A lower bound from overlapping impurity models for a nine-site piece of the triangular lattice in the Hubbard model

The sites, with one orbital each, lie on a triangular grid:

   1   2   3   4   5   6
 7   8           9

The 11 nearest-neighbour bonds are 1–2–3–4–5–6, 7–8, 1–7, 1–8, 2–8, 4–9 and 5–9. The Hamiltonian is H = −t Σ hᵢⱼ + U Σ nᵢ↑nᵢ↓, where hᵢⱼ = Σσ (c†ᵢσ cⱼσ + h.c.) hops along a bond. Here t = 1 and U = 3, so energies are in units of t.

We bound E₀, the lowest energy of this finite lattice model with eight electrons, by writing H as small impurity models plus free electrons.

Bounds are rounded outwards (lower ones down, upper ones up). Gaps and their percentages come from the printed numbers.

The one-electron levels are −2.676, −2.283, −0.894, −0.248, 0.404, 1, 1.248, 1.500 and 1.949, so eight free electrons close a shell below a gap of 0.652. The best determinant found, which breaks spin symmetry with |n↑ − n↓| up to 0.72, gives −7.026 and a Lanczos vector of spin 0 over 15,876 determinants gives E₀ ≤ −7.944. The difference, 0.918, serves as the correlation energy.

Let P be the spin-summed density matrix of free electrons at a temperature τ. For τ = 0.7, the best of seven tried for single sites, the chemical potential is −0.11 and the occupations, each rounded from its full value, are 1.95, 1.91, 1.51, 1.10, 0.65, 0.34, 0.25, 0.18 and 0.10. In P, site i is tied to just one other orbital, its bath fᵢ ∝ Σ Pᵢⱼcⱼ over j ≠ i. Since 3n↑n↓ = 1.5(n − 1)² + 1.5(n − 1), we take from H, for each site, the two-orbital piece 1.5(nᵢ − 1)² − vΣσ(c†ᵢσfᵢσ + h.c.) + a(nᵢ − 1) + b(Σσ f†ᵢσfᵢσ − 1), with fᵢ normalized. What remains has no interaction, and the lowest energies of all the parts add up to a lower bound, although the fᵢ overlap. A piece's lowest energy is taken over all electron numbers. Below, fᵢ is row i of 100P, rounded and without its smallest entries, for the first of the equivalent sites; v, a and b are tuned; and the slack is the piece's mean in the symmetry-averaged trial state less its bound.

sites | fᵢ ∝ | v | a | b | energy ≥ | slack
1, 8 | 47c₈ + 44c₇ + 39c₂ − 4c₄ − 2c₃ | 0.61 | 0.57 | −0.47 | −0.8088 | 0.099
2 | 47c₃ + 39c₁ + 39c₈ − 5c₉ − 4c₅ − 4c₇ + 3c₄ | 0.5 | 0.1 | −0.41 | −0.5276 | 0.137
3 | 47c₂ + 45c₄ − 10c₇ − 5c₆ − 3c₅ − 3c₉ − 2c₁ − 2c₈ | 0.49 | 0.2 | 0.06 | −0.4861 | 0.107
4 | 47c₉ + 45c₃ + 42c₅ − 4c₁ − 4c₈ + 3c₂ − 3c₆ | 0.63 | 0.18 | −0.31 | −0.7433 | 0.130
5 | 50c₆ + 47c₉ + 42c₄ − 4c₂ − 3c₃ | 0.68 | −0.05 | −0.3 | −0.8102 | 0.115
6 | 50c₅ − 5c₃ − 3c₄ − 3c₉ | 0.4 | 0.14 | 0.25 | −0.3477 | 0.093
7 | 44c₁ + 44c₈ − 10c₃ − 4c₂ | 0.42 | 0.28 | −0.34 | −0.4202 | 0.141
9 | 47c₄ + 47c₅ − 5c₂ − 3c₃ − 3c₆ | 0.49 | 0.24 | −0.27 | −0.5106 | 0.137

The 9 pieces add up to at least −5.4633. H's one-body matrix less theirs has eigenvalues e = −0.591, −0.241, −0.148 (twice), −0.145, −0.142, 0.228, 0.353 and 0.864, and the remainder is Σ e(n − 1) over those orbitals, plus (U/2)(8 − 9) = −1.5. With 8 electrons Σ e(n − 1) is at least −2.286, so E₀ ≥ −1.5 − 2.286 − 5.4633 = −9.2493. The 9 pieces' slacks add up to 1.058, which is 81% of the 1.3053 between this and the upper bound. The pieces take so much hopping that the gap at the Fermi level shrinks from 0.652 to almost nothing in the remainder.

With P unrounded, τ sets how far the baths reach. A piece can also be a bond with its baths (orthogonalized to it and each other), any one-body terms and tuned shares of U. Each bound is found and verified in about 0.2 s for sites and 0.9 s for bonds, and gaps are shares of the correlation energy.

τ | neighbours' share of Σ Pᵢⱼ², i ≠ j | E₀ ≥ from 9 sites | gap | E₀ ≥ from 11 bonds | gap
0.1 | 87% | −9.850 | 208% | −8.533 | 64%
0.2 | 91% | −9.638 | 185% | −8.481 | 58%
0.3 | 94% | −9.473 | 167% | −8.449 | 55%
0.5 | 97% | −9.293 | 147% | −8.389 | 48%
0.7 | 99% | −9.246 | 142% | −8.338 | 43%
1 | 99.6% | −9.288 | 146% | −8.320 | 41%
2 | >99.9% | −9.431 | 162% | −8.383 | 48%

At τ = 1, the 12 connected triples with their baths (up to six orbitals, 24 s) give E₀ ≥ −8.096, a gap of 17%. Without baths, the bounds and gaps are −12.039 (446%) for sites, −10.661 (296%) for bonds, −9.289 (147%) for triples and −8.367 (46%) for connected sets of four. At best, −8.096 ≤ E₀ ≤ −7.944. At other U, the best of those temperatures give:

U | best determinant | E₀ ≤ | τ | E₀ ≥ from sites | gap | τ | E₀ ≥ from bonds | gap
0.5 | −11.2592 | −11.2942 | 0.1 | −11.3782 | 240% | 0.1 | −11.3114 | 49%
1 | −10.325 | −10.467 | 0.2 | −10.785 | 224% | 0.1 | −10.535 | 48%
2 | −8.514 | −9.056 | 0.5 | −9.916 | 159% | 0.7 | −9.289 | 43%
4 | −5.932 | −7.088 | 1 | −8.749 | 144% | 1 | −7.600 | 44%
8 | −3.756 | −5.196 | 2 | −7.642 | 170% | 2 | −6.177 | 68%